Which orbitals need the T2′ condition

Example 1: the cation CH₃OS⁺ (SMILES [OH+]=CS), in 6-31G

The cation CH₃OS⁺ (SMILES [OH+]=CS). Its nuclei are fixed at these points, in Å:
O 0.344 −1.484 0
C −0.487 −0.508 0
S 0.025 1.074 0
H4 −0.017 −2.392 0
H5 −1.565 −0.671 0
H6 1.348 0.8 0
We keep 18 electrons in 30 localized RHF/6-31G orbitals, and freeze 14 core electrons. Filled in Hartree–Fock: 1 = sp(O), 2 = σ(O–C), 3 = πz(O–C), 4 = σ(O–H4), 5 = σ(C–S), 6 = πz(C–S), 7 = σ(C–H5), 8 = sp(S), 9 = σ(S–H6). Empty: 10 = σ*(O–C), 11 = πz*(O–C–S), 12 = σ*(O–H4), 13 = σ*(C–S), 14 = σ*(C–H5), 15 = σ*(S–H6). Outer (empty, and beyond the valence shells): 16–19 = s, px, py, pz on O; 20–23 = s, px, py, pz on C; 24–27 = s, px, py, pz on S; 28 = s on H4; 29 = s on H5; 30 = s on H6.

H is the Hamiltonian in these orbitals, defined by its integrals rounded to doubles, and E₀ is its lowest singlet energy, in this finite basis and not the continuum. Energies are in millihartree, measured from the Hartree–Fock energy, rounded to −511.58328 hartree. Hartree–Fock means the solution that our iterations reach, which need not be the lowest. Bounds are proved, rounding errors included, and other numbers are only computed. The bounds are rounded outwards, and the windows between them come from the printed numbers, as do percentages. A solve can stop short of its optimum, usually by under 0.1 millihartree, so two solves of the same program can differ slightly.

A lower bound L comes from a semidefinite program that writes H − L as a sum of squares, plus terms that vanish at this electron number and spin. The P, Q and G conditions supply the squares O†O in which O is a sum of terms a_p a_q (P), of terms a†_p a†_q (Q), or of terms a†_p a_q and a constant (G). The T2′ condition supplies (C + u)†(C + u) + (C + v)(C + v)†, whose three-body parts cancel. Here C is a sum of cubic terms a†_p a_q a_r, and u and v are sums of single annihilators. We use the doublet part of T2′, in which C has spin ½ and is a sum of terms E_pq a_r, where E_pq = a†_p↑ a_q↑ + a†_p↓ a_q↓. The dual program minimizes the energy over one- and two-electron density matrices that give the vanishing terms a zero mean and no allowed square a negative one. No real state need have these relaxed density matrices. A square's mean is a quadratic form in its coefficients, so each condition says that this form's matrix has no negative eigenvalue. To write it, we normal-order the terms with respect to Hartree–Fock, and count distinct products of spin-orbital operators as orthonormal.

An upper bound comes from a trial state, for which we try two or more choices of orbitals and starting point, suggested by a rough solve with T2′, and keep the most promising. Apart from the bound, we compute the state's second-order perturbation correction, from a random sample of its terms if there are too many to sum.

A selected-CI trial state of about 2 million determinants in localized orbitals gives E₀ ≤ −295.7, and second-order perturbation theory would lower its energy by 3.1. P, Q and G give E₀ ≥ −388.9, so the window between the bounds is 93.2 wide.

The whole T2′ matrix has rows for 30³ = 27000 index triples pqr. It gives E₀ ≥ −301.5, a window of 5.8. To see which orbitals it needs, we now allow only the triples with at least two indices in a set A, and let u and v range over all orbitals. Each round tries adding each group of orbitals to A, and also loosening the rule so that a triple needs one index fewer in A, and keeps the change that gains most per new triple. We stop once we have 94% of the whole matrix's gain or 70% of its triples, or when only one group is left. A group's change in occupation is the sum of |occupation − Hartree–Fock occupation| over its orbitals.
group | orbitals | change in occupation in the trial state | in the relaxed density matrices of P, Q and G
sp(O) | 1 | 0.021 | 0.034
σ(O–C) | 2, 10 | 0.057 | 0.074
πz(O–C) | 3 | 0.046 | 0.075
σ(O–H4) | 4, 12 | 0.048 | 0.065
σ(C–S) | 5, 13 | 0.071 | 0.094
πz(C–S) | 6 | 0.062 | 0.106
σ(C–H5) | 7, 14 | 0.050 | 0.075
sp(S) | 8 | 0.021 | 0.036
σ(S–H6) | 9, 15 | 0.061 | 0.082
πz(O–C–S) | 11 | 0.087 | 0.130
outer(heavy atoms) | 16–27 | 0.064 | 0.104
outer(H) | 28–30 | 0.005 | 0.009

Before trying a change, we find the lowest and the fifth-lowest eigenvalue of the enlarged T2′ matrix at the present relaxed density matrices, in thousandths. A negative eigenvalue is a violation, and any above −0.05 is shown as 0. We also find the excess pair energy: how much lower the relaxed density matrices put the mean of H's double excitations ij → ab, from occupied to empty orbitals, than the trial state does. It counts the excitations whose four indices would contain an allowed triple for the first time. We leave it out where it is negligible for every change, and altogether if the relaxed one-electron density matrix, with either none or all of the triples, is far from the trial state's.

Round 1, with A empty.
change | new triples | lowest eigenvalue | fifth | excess pair energy
sp(O) | 88 | 0 | 0 | 5.0
σ(O–C) | 344 | −1.3 | −0.6 | 14.2
πz(O–C) | 88 | 0 | 0 | 4.2
σ(O–H4) | 344 | −3.0 | −1.0 | 8.3
σ(C–S) | 344 | −2.4 | −1.1 | 14.4
πz(C–S) | 88 | 0 | 0 | 3.6
σ(C–H5) | 344 | −3.1 | −2.0 | 10.3
sp(S) | 88 | 0 | 0 | 4.9
σ(S–H6) | 344 | −5.4 | −2.1 | 7.2
πz(O–C–S) | 88 | 0 | 0 | 7.5
outer(heavy atoms) | 9504 | −1.6 | −0.8 | 20.6
outer(H) | 756 | 0 | 0 | 1.1
Gains (here and below, from the unrounded bounds), largest first: outer(heavy atoms) 0.56, σ(S–H6) 0.49, σ(C–H5) 0.36, σ(O–H4) 0.29, σ(C–S) 0.11, σ(O–C) 0.07, sp(O) 0.00, πz(O–C) 0.00, πz(C–S) 0.00, sp(S) 0.00, πz(O–C–S) 0.00, outer(H) 0.00.
We add σ(S–H6), which allows 2³ + 3·2²·28 = 344 triples and gives E₀ ≥ −388.4, a window of 92.7.

Round 2, with A = {9, 15}.
change | new triples | lowest eigenvalue | fifth | excess pair energy
sp(O) | 412 | −1.6 | −0.6 | 5.8
σ(O–C) | 968 | −3.5 | −2.1 | 15.6
πz(O–C) | 412 | −1.8 | −0.8 | 4.5
σ(O–H4) | 968 | −3.5 | −1.6 | 8.6
σ(C–S) | 968 | −6.4 | −4.7 | 17.0
πz(C–S) | 412 | −3.5 | −2.4 | 5.9
σ(C–H5) | 968 | −6.0 | −3.9 | 11.6
sp(S) | 412 | −3.8 | −2.9 | 7.5
πz(O–C–S) | 412 | −4.3 | −1.8 | 9.8
outer(heavy atoms) | 11808 | −6.5 | −4.0 | 24.0
outer(H) | 1656 | −0.9 | −0.6 | 1.0
looser rule | 4704 | −15.2 | −8.0 | 9.5
Gains, largest first: looser rule 8.1, outer(heavy atoms) 5.4, σ(C–S) 2.7, sp(S) 1.5, σ(C–H5) 1.1, πz(C–S) 0.90, σ(O–C) 0.61, πz(O–C–S) 0.55, σ(O–H4) 0.52, outer(H) 0.28, sp(O) 0.14, πz(O–C) 0.14.
We add sp(S), which allows 3³ + 3·3²·27 = 756 triples and gives E₀ ≥ −386.9, a window of 91.2.

Round 3, with A = {8, 9, 15}.
change | new triples | lowest eigenvalue | fifth | excess pair energy
sp(O) | 556 | −1.6 | −0.9 | 5.9
σ(O–C) | 1244 | −3.9 | −2.9 | 16.3
πz(O–C) | 556 | −2.7 | −1.3 | 4.7
σ(O–H4) | 1244 | −4.4 | −2.1 | 8.9
σ(C–S) | 1244 | −6.6 | −5.2 | 15.7
πz(C–S) | 556 | −4.0 | −2.4 | 7.6
σ(C–H5) | 1244 | −7.4 | −4.3 | 11.8
πz(O–C–S) | 556 | −3.4 | −2.2 | 10.4
outer(heavy atoms) | 12744 | −8.0 | −4.9 | 22.0
outer(H) | 2052 | −1.0 | −0.7 | 1.1
looser rule | 6561 | −14.9 | −8.1 | 10.6
Gains, largest first: looser rule 12.8, outer(heavy atoms) 8.3, σ(C–S) 5.0, πz(C–S) 2.4, σ(C–H5) 2.0, σ(O–C) 1.3, πz(O–C–S) 1.2, σ(O–H4) 0.83, outer(H) 0.59, sp(O) 0.31, πz(O–C) 0.31.
We add πz(C–S), which allows 4³ + 3·4²·26 = 1312 triples and gives E₀ ≥ −384.5, a window of 88.8.

Round 4, with A = {6, 8, 9, 15}.
change | new triples | lowest eigenvalue | fifth | excess pair energy
sp(O) | 688 | −2.4 | −1.0 | 5.9
σ(O–C) | 1496 | −5.6 | −4.1 | 16.6
πz(O–C) | 688 | −6.6 | −2.8 | 5.7
σ(O–H4) | 1496 | −5.2 | −2.7 | 9.0
σ(C–S) | 1496 | −9.9 | −6.3 | 16.1
σ(C–H5) | 1496 | −8.8 | −5.9 | 12.3
πz(O–C–S) | 688 | −6.0 | −3.6 | 9.9
outer(heavy atoms) | 13536 | −8.4 | −5.9 | 20.8
outer(H) | 2412 | −1.2 | −0.7 | 1.3
looser rule | 8112 | −18.0 | −12.0 | 13.9
Gains, largest first: looser rule 18.5, outer(heavy atoms) 10.4, σ(C–S) 9.6, σ(C–H5) 3.6, σ(O–C) 2.6, πz(O–C–S) 2.6, σ(O–H4) 1.3, πz(O–C) 1.1, outer(H) 0.78, sp(O) 0.56.
We add σ(C–S), which allows 6³ + 3·6²·24 = 2808 triples and gives E₀ ≥ −374.9, a window of 79.2.

Round 5, with A = {5, 6, 8, 9, 13, 15}.
change | new triples | lowest eigenvalue | fifth | excess pair energy
sp(O) | 916 | −4.1 | −2.1 | 6.9
σ(O–C) | 1928 | −9.3 | −6.3 | 17.6
πz(O–C) | 916 | −11.3 | −5.0 | 7.6
σ(O–H4) | 1928 | −7.5 | −4.9 | 10.5
σ(C–H5) | 1928 | −11.5 | −7.7 | 13.4
πz(O–C–S) | 916 | −6.9 | −4.4 | 8.5
outer(heavy atoms) | 14688 | −7.7 | −6.6 | 18.1
outer(H) | 3024 | −1.4 | −0.9 | 1.3
looser rule | 10368 | −23.6 | −11.7 | 13.9
Gains, largest first: looser rule 25.0, outer(heavy atoms) 14.6, σ(C–H5) 9.5, σ(O–C) 7.9, πz(O–C–S) 4.5, πz(O–C) 3.6, σ(O–H4) 3.5, sp(O) 1.7, outer(H) 1.5.
We add σ(C–H5), which allows 8³ + 3·8²·22 = 4736 triples and gives E₀ ≥ −365.4, a window of 69.7.

Round 6, with A = {5–9, 13–15}.
change | new triples | lowest eigenvalue | fifth | excess pair energy
sp(O) | 1096 | −4.4 | −2.5 | 7.8
σ(O–C) | 2264 | −7.6 | −6.3 | 15.2
πz(O–C) | 1096 | −11.9 | −5.1 | 9.2
σ(O–H4) | 2264 | −7.9 | −5.3 | 10.8
πz(O–C–S) | 1096 | −7.2 | −4.2 | 7.8
outer(heavy atoms) | 15264 | −7.3 | −6.4 | 16.1
outer(H) | 3492 | −1.4 | −0.9 | 1.0
looser rule | 11616 | −21.9 | −10.8 | 12.0
Gains, largest first: looser rule 28.6, outer(heavy atoms) 18.1, σ(O–C) 10.8, πz(O–C–S) 6.8, πz(O–C) 6.1, σ(O–H4) 5.3, sp(O) 3.2, outer(H) 2.1.
We add πz(O–C–S), which allows 9³ + 3·9²·21 = 5832 triples and gives E₀ ≥ −358.6, a window of 62.9.

Round 7, with A = {5–9, 11, 13–15}.
change | new triples | lowest eigenvalue | fifth | excess pair energy
sp(O) | 1168 | −4.8 | −3.0 | 7.6
σ(O–C) | 2396 | −9.3 | −6.6 | 14.3
πz(O–C) | 1168 | −8.8 | −4.5 | 7.8
σ(O–H4) | 2396 | −8.6 | −6.1 | 10.4
outer(heavy atoms) | 15336 | −8.1 | −6.2 | 15.1
outer(H) | 3672 | −1.5 | −0.9 | 1.2
looser rule | 11907 | −17.1 | −11.1 | 11.9
Gains, largest first: looser rule 28.6, outer(heavy atoms) 19.3, σ(O–C) 13.5, πz(O–C) 7.5, σ(O–H4) 6.9, sp(O) 4.0, outer(H) 2.4.
We add πz(O–C), which allows 10³ + 3·10²·20 = 7000 triples and gives E₀ ≥ −351.1, a window of 55.4.

Round 8, with A = {3, 5–9, 11, 13–15}.
change | new triples | lowest eigenvalue | fifth | excess pair energy
sp(O) | 1228 | −4.2 | −3.2 | 8.0
σ(O–C) | 2504 | −7.4 | −4.9 | 13.2
σ(O–H4) | 2504 | −7.5 | −5.4 | 10.1
outer(heavy atoms) | 15264 | −7.8 | −5.4 | 15.0
outer(H) | 3816 | −1.2 | −1.0 | 0.9
looser rule | 12000 | −12.2 | −8.0 | 11.7
Gains, largest first: looser rule 27.8, outer(heavy atoms) 20.9, σ(O–C) 14.2, σ(O–H4) 8.1, sp(O) 4.7, outer(H) 2.4.
We add σ(O–C), which allows 12³ + 3·12²·18 = 9504 triples and gives E₀ ≥ −336.9, a window of 41.2.

Round 9, with A = {2, 3, 5–11, 13–15}.
change | new triples | lowest eigenvalue | fifth | excess pair energy
sp(O) | 1312 | −3.9 | −2.4 | 8.0
σ(O–H4) | 2648 | −7.5 | −5.0 | 10.4
outer(heavy atoms) | 14688 | −7.1 | −4.1 | 10.6
outer(H) | 3996 | −1.2 | −0.8 | 0.9
looser rule | 11664 | −7.7 | −5.9 | 8.5
Gains, largest first: looser rule 25.3, outer(heavy atoms) 20.7, σ(O–H4) 12.9, sp(O) 8.6, outer(H) 2.8.
We add sp(O), which allows 13³ + 3·13²·17 = 10816 triples and gives E₀ ≥ −328.3, a window of 32.6.

Round 10, with A = {1–3, 5–11, 13–15}.
change | new triples | lowest eigenvalue | fifth | excess pair energy
σ(O–H4) | 2684 | −6.3 | −3.8 | 8.3
outer(heavy atoms) | 14184 | −5.1 | −2.7 | 5.2
outer(H) | 4032 | −1.1 | −0.7 | 0.7
looser rule | 11271 | −5.3 | −3.9 | 4.9
Gains, largest first: looser rule 21.9, outer(heavy atoms) 17.5, σ(O–H4) 16.1, outer(H) 2.7.
We add σ(O–H4), which allows 15³ + 3·15²·15 = 13500 triples and gives E₀ ≥ −312.2, a window of 16.5.

Round 11, with A = {1–15}.
change | new triples | lowest eigenvalue | fifth
outer(heavy atoms) | 12744 | −3.1 | −1.8
outer(H) | 3996 | −0.8 | −0.4
looser rule | 10125 | −3.0 | −1.8
Gains, largest first: looser rule 10.5, outer(heavy atoms) 9.8, outer(H) 1.9.
We loosen the rule to at least one index in A, which allows 30³ − 15³ = 23625 triples and gives E₀ ≥ −301.7, a window of 6.0.

So 88% of the triples gain 87.2 of the possible 87.4, or 100%.

Example 2: sulfine with its C–S bond stretched to 3.40 Å, in 6-31G

The definitions and methods carry over from above, with every symbol now referring to this example.

Sulfine (CH₂OS, SMILES C=S=O), with its C–S bond stretched from 1.63 to 3.40 Å. Its nuclei are fixed at these points, in Å:
C 0.978 −2.482 0
S −0.66 0.497 0
O 0.283 1.61 0
H4 0.383 −3.374 0
H5 2.048 −2.569 0
We keep 18 electrons in 28 localized RHF/6-31G orbitals, and freeze 14 core electrons. Filled in Hartree–Fock: 1 = sp(C), 2 = σ(C–H4), 3 = σ(C–H5), 4 = s(S), 5 = pz(S), 6 = σ(S–O), 7 = π(S–O), 8 = sp(O), 9 = pz(O). Empty: 10 = pz(C), 11 = σ*(C–H4), 12 = σ*(C–H5), 13 = σ*(S–O), 14 = π*(S–O). Outer (empty, and beyond the valence shells): 15–18 = s, px, py, pz on C; 19–22 = s, px, py, pz on S; 23–26 = s, px, py, pz on O; 27 = s on H4; 28 = s on H5.

Energies are in millihartree, measured from the Hartree–Fock energy, rounded to −511.02036 hartree.

A selected-CI trial state of about 1 million determinants in natural orbitals gives E₀ ≤ −355.9, and second-order perturbation theory would lower its energy by 6.8. P, Q and G give E₀ ≥ −449.7, so the window between the bounds is 93.8 wide.

The whole T2′ matrix has rows for 28³ = 21952 index triples pqr. It gives E₀ ≥ −366.8, a window of 10.9. To see which orbitals it needs, we now allow only the triples with all three indices in a set A, and let u and v range over all orbitals.
group | orbitals | change in occupation in the trial state | in the relaxed density matrices of P, Q and G
sp(C) | 1 | 0.898 | 0.817
C–H bonds | 2, 3, 11, 12 | 0.144 | 0.189
s(S) | 4 | 0.017 | 0.030
pz(S) | 5 | 0.582 | 0.585
σ(S–O) | 6, 13 | 0.072 | 0.090
π(S–O) | 7, 14 | 1.005 | 0.983
sp(O) | 8 | 0.019 | 0.028
pz(O) | 9 | 0.435 | 0.451
pz(C) | 10 | 0.986 | 0.929
outer(C) | 15–18 | 0.023 | 0.033
outer(S) | 19–22 | 0.022 | 0.056
outer(O) | 23–26 | 0.044 | 0.060
outer(H4) | 27 | 0.002 | 0.004
outer(H5) | 28 | 0.002 | 0.004

We start with π(S–O) and pz(C), where the trial state changes the occupations most. That allows 3³ = 27 triples and gives E₀ ≥ −449.7, a window of 93.8.

Round 1, with A = {7, 10, 14}.
change | new triples | lowest eigenvalue | fifth | excess pair energy
sp(C) | 37 | −33.1 | −0.6 | 2.4
C–H bonds | 316 | −13.2 | −5.8 | 11.5
s(S) | 37 | 0 | 0 | 1.9
pz(S) | 37 | 0 | 0 | 0.3
σ(S–O) | 98 | −2.1 | 0 | 6.7
sp(O) | 37 | 0 | 0 | 1.5
pz(O) | 37 | 0 | 0 | −1.1
outer(C) | 316 | −0.2 | 0 | 0.1
outer(S) | 316 | −0.4 | 0 | 3.4
outer(O) | 316 | −0.2 | 0 | 5.0
outer(H4) | 37 | 0 | 0 | 0.0
outer(H5) | 37 | 0 | 0 | 0.0
looser rule | 675 | −36.3 | −11.7 | 8.0
Gains (here and below, from the unrounded bounds), largest first: C–H bonds 4.0, looser rule 0.45, sp(C) 0.12, s(S) 0.01, pz(S) 0.01, σ(S–O) 0.01, sp(O) 0.01, pz(O) 0.01, outer(C) 0.01, outer(S) 0.01, outer(O) 0.01, outer(H4) 0.01, outer(H5) 0.01.
We add C–H bonds, which allows 7³ = 343 triples and gives E₀ ≥ −445.8, a window of 89.9.

Round 2, with A = {2, 3, 7, 10–12, 14}.
change | new triples | lowest eigenvalue | fifth | excess pair energy
sp(C) | 169 | −35.9 | −8.0 | 4.6
s(S) | 169 | −1.1 | −0.2 | 2.0
pz(S) | 169 | −1.5 | −0.6 | 0.4
σ(S–O) | 386 | −3.3 | −1.5 | 6.7
sp(O) | 169 | −0.3 | 0 | 1.6
pz(O) | 169 | −0.7 | −0.3 | −1.1
outer(C) | 988 | −6.0 | −2.5 | 4.5
outer(S) | 988 | −2.2 | −0.8 | 3.8
outer(O) | 988 | −0.7 | −0.5 | 5.0
outer(H4) | 169 | −1.4 | −0.4 | 1.1
outer(H5) | 169 | −1.4 | −0.4 | 1.1
looser rule | 3087 | −34.8 | −10.6 | 12.4
Gains, largest first: looser rule 11.6, outer(C) 5.6, sp(C) 5.5, outer(H4) 0.80, outer(H5) 0.79, outer(S) 0.49, pz(S) 0.10, s(S) 0.08, σ(S–O) 0.07, pz(O) 0.07, outer(O) 0.06, sp(O) 0.02.
We add sp(C), which allows 8³ = 512 triples and gives E₀ ≥ −440.3, a window of 84.4.

Round 3, with A = {1–3, 7, 10–12, 14}.
change | new triples | lowest eigenvalue | fifth | excess pair energy
s(S) | 217 | −2.3 | −0.9 | 2.1
pz(S) | 217 | −9.6 | −2.7 | 0.3
σ(S–O) | 488 | −5.6 | −2.3 | 6.8
sp(O) | 217 | −0.8 | −0.3 | 1.6
pz(O) | 217 | −7.0 | −1.5 | −1.1
outer(C) | 1216 | −8.4 | −4.9 | 5.1
outer(S) | 1216 | −4.6 | −2.1 | 4.1
outer(O) | 1216 | −2.5 | −0.9 | 4.9
outer(H4) | 217 | −1.6 | −0.6 | 1.0
outer(H5) | 217 | −1.6 | −0.6 | 1.0
looser rule | 3840 | −21.5 | −13.8 | 11.9
Gains, largest first: looser rule 15.7, outer(C) 10.0, outer(H4) 1.1, outer(H5) 1.1, outer(S) 1.0, s(S) 0.20, pz(S) 0.19, σ(S–O) 0.15, outer(O) 0.14, pz(O) 0.12, sp(O) 0.03.
We add outer(C), which allows 12³ = 1728 triples and gives E₀ ≥ −430.3, a window of 74.4.

Round 4, with A = {1–3, 7, 10–12, 14–18}.
change | new triples | lowest eigenvalue | fifth | excess pair energy
s(S) | 469 | −3.2 | −2.1 | 2.2
pz(S) | 469 | −9.5 | −4.3 | 0.3
σ(S–O) | 1016 | −7.0 | −5.3 | 6.8
sp(O) | 469 | −1.1 | −0.5 | 1.5
pz(O) | 469 | −7.2 | −2.5 | −1.1
outer(S) | 2368 | −5.7 | −2.8 | 3.9
outer(O) | 2368 | −2.4 | −1.0 | 4.9
outer(H4) | 469 | −2.5 | −0.9 | 0.8
outer(H5) | 469 | −2.5 | −0.9 | 0.8
looser rule | 6912 | −23.6 | −14.2 | 7.1
Gains, largest first: looser rule 8.8, outer(H4) 2.2, outer(S) 2.2, outer(H5) 2.2, s(S) 0.62, pz(S) 0.40, σ(S–O) 0.40, outer(O) 0.28, pz(O) 0.25, sp(O) 0.11.
We add outer(H4), which allows 13³ = 2197 triples and gives E₀ ≥ −428.0, a window of 72.1.

Round 5, with A = {1–3, 7, 10–12, 14–18, 27}.
change | new triples | lowest eigenvalue | fifth | excess pair energy
s(S) | 547 | −3.4 | −2.3 | 2.2
pz(S) | 547 | −9.2 | −4.4 | 0.3
σ(S–O) | 1178 | −7.7 | −5.3 | 6.8
sp(O) | 547 | −1.3 | −0.5 | 1.5
pz(O) | 547 | −7.2 | −2.4 | −1.1
outer(S) | 2716 | −5.8 | −3.0 | 3.9
outer(O) | 2716 | −2.4 | −1.0 | 4.9
outer(H5) | 547 | −2.5 | −0.9 | 0.7
looser rule | 7605 | −23.0 | −14.3 | 6.3
Gains, largest first: looser rule 7.0, outer(S) 2.5, outer(H5) 2.3, s(S) 0.69, σ(S–O) 0.44, pz(S) 0.40, outer(O) 0.32, pz(O) 0.25, sp(O) 0.13.
We add outer(H5), which allows 14³ = 2744 triples and gives E₀ ≥ −425.7, a window of 69.8.

Round 6, with A = {1–3, 7, 10–12, 14–18, 27, 28}.
change | new triples | lowest eigenvalue | fifth | excess pair energy
s(S) | 631 | −3.9 | −2.4 | 2.2
pz(S) | 631 | −8.9 | −4.3 | 0.3
σ(S–O) | 1352 | −7.7 | −4.9 | 6.8
sp(O) | 631 | −1.4 | −0.6 | 1.5
pz(O) | 631 | −7.1 | −2.4 | −1.1
outer(S) | 3088 | −6.1 | −3.2 | 3.9
outer(O) | 3088 | −2.4 | −1.1 | 4.9
looser rule | 8232 | −22.2 | −14.5 | 5.5
Gains, largest first: looser rule 5.2, outer(S) 2.8, s(S) 0.79, σ(S–O) 0.43, pz(S) 0.40, outer(O) 0.36, pz(O) 0.25, sp(O) 0.14.
We add s(S), which allows 15³ = 3375 triples and gives E₀ ≥ −424.9, a window of 69.0.

Round 7, with A = {1–4, 7, 10–12, 14–18, 27, 28}.
change | new triples | lowest eigenvalue | fifth | excess pair energy
pz(S) | 721 | −10.1 | −5.6 | 0.3
σ(S–O) | 1538 | −6.9 | −3.9 | 9.6
sp(O) | 721 | −1.4 | −0.7 | 1.6
pz(O) | 721 | −7.7 | −3.4 | −1.1
outer(S) | 3484 | −7.1 | −3.9 | 9.2
outer(O) | 3484 | −2.8 | −1.7 | 5.2
looser rule | 8775 | −24.4 | −13.3 | 9.7
Gains, largest first: looser rule 7.1, outer(S) 3.7, σ(S–O) 1.0, pz(S) 0.68, outer(O) 0.60, pz(O) 0.38, sp(O) 0.17.
We add outer(S), which allows 19³ = 6859 triples and gives E₀ ≥ −421.2, a window of 65.3.

Round 8, with A = {1–4, 7, 10–12, 14–22, 27, 28}.
change | new triples | lowest eigenvalue | fifth | excess pair energy
pz(S) | 1141 | −14.6 | −9.6 | 2.3
σ(S–O) | 2402 | −11.1 | −5.5 | 10.1
sp(O) | 1141 | −2.6 | −1.2 | 2.1
pz(O) | 1141 | −10.5 | −4.7 | −0.7
outer(O) | 5308 | −4.8 | −3.1 | 5.4
looser rule | 9747 | −29.5 | −16.4 | 7.8
Gains, largest first: looser rule 12.0, σ(S–O) 4.8, pz(S) 2.8, outer(O) 2.3, pz(O) 1.3, sp(O) 0.59.
We add pz(S), which allows 20³ = 8000 triples and gives E₀ ≥ −418.4, a window of 62.5.

Round 9, with A = {1–5, 7, 10–12, 14–22, 27, 28}.
change | new triples | lowest eigenvalue | fifth | excess pair energy
σ(S–O) | 2648 | −15.6 | −6.5 | 11.0
sp(O) | 1261 | −3.3 | −1.3 | 2.5
pz(O) | 1261 | −14.9 | −10.7 | −0.5
outer(O) | 5824 | −7.0 | −4.3 | 6.2
looser rule | 9600 | −22.4 | −17.1 | 8.5
Gains, largest first: looser rule 14.7, σ(S–O) 8.7, outer(O) 4.0, pz(O) 2.2, sp(O) 0.98.
We add σ(S–O), which allows 22³ = 10648 triples and gives E₀ ≥ −409.7, a window of 53.8.

Round 10, with A = {1–7, 10–22, 27, 28}.
change | new triples | lowest eigenvalue | fifth | excess pair energy
sp(O) | 1519 | −9.0 | −4.0 | 2.1
pz(O) | 1519 | −16.5 | −7.6 | 1.5
outer(O) | 6928 | −9.1 | −6.8 | 9.7
looser rule | 8712 | −21.7 | −13.3 | 6.1
Gains, largest first: looser rule 19.9, outer(O) 15.2, sp(O) 6.9, pz(O) 4.0.
We add sp(O), which allows 23³ = 12167 triples and gives E₀ ≥ −402.8, a window of 46.9.

Round 11, with A = {1–8, 10–22, 27, 28}.
change | new triples | lowest eigenvalue | fifth | excess pair energy
pz(O) | 1657 | −17.8 | −5.7 | 2.5
outer(O) | 7516 | −10.4 | −8.0 | 16.4
looser rule | 7935 | −20.5 | −8.5 | 11.3
Gains, largest first: outer(O) 21.1, looser rule 19.9, pz(O) 5.7.
We add pz(O), which allows 24³ = 13824 triples and gives E₀ ≥ −397.1, a window of 41.2.

So 63% of the triples gain 52.6 of the possible 82.9, or 63%.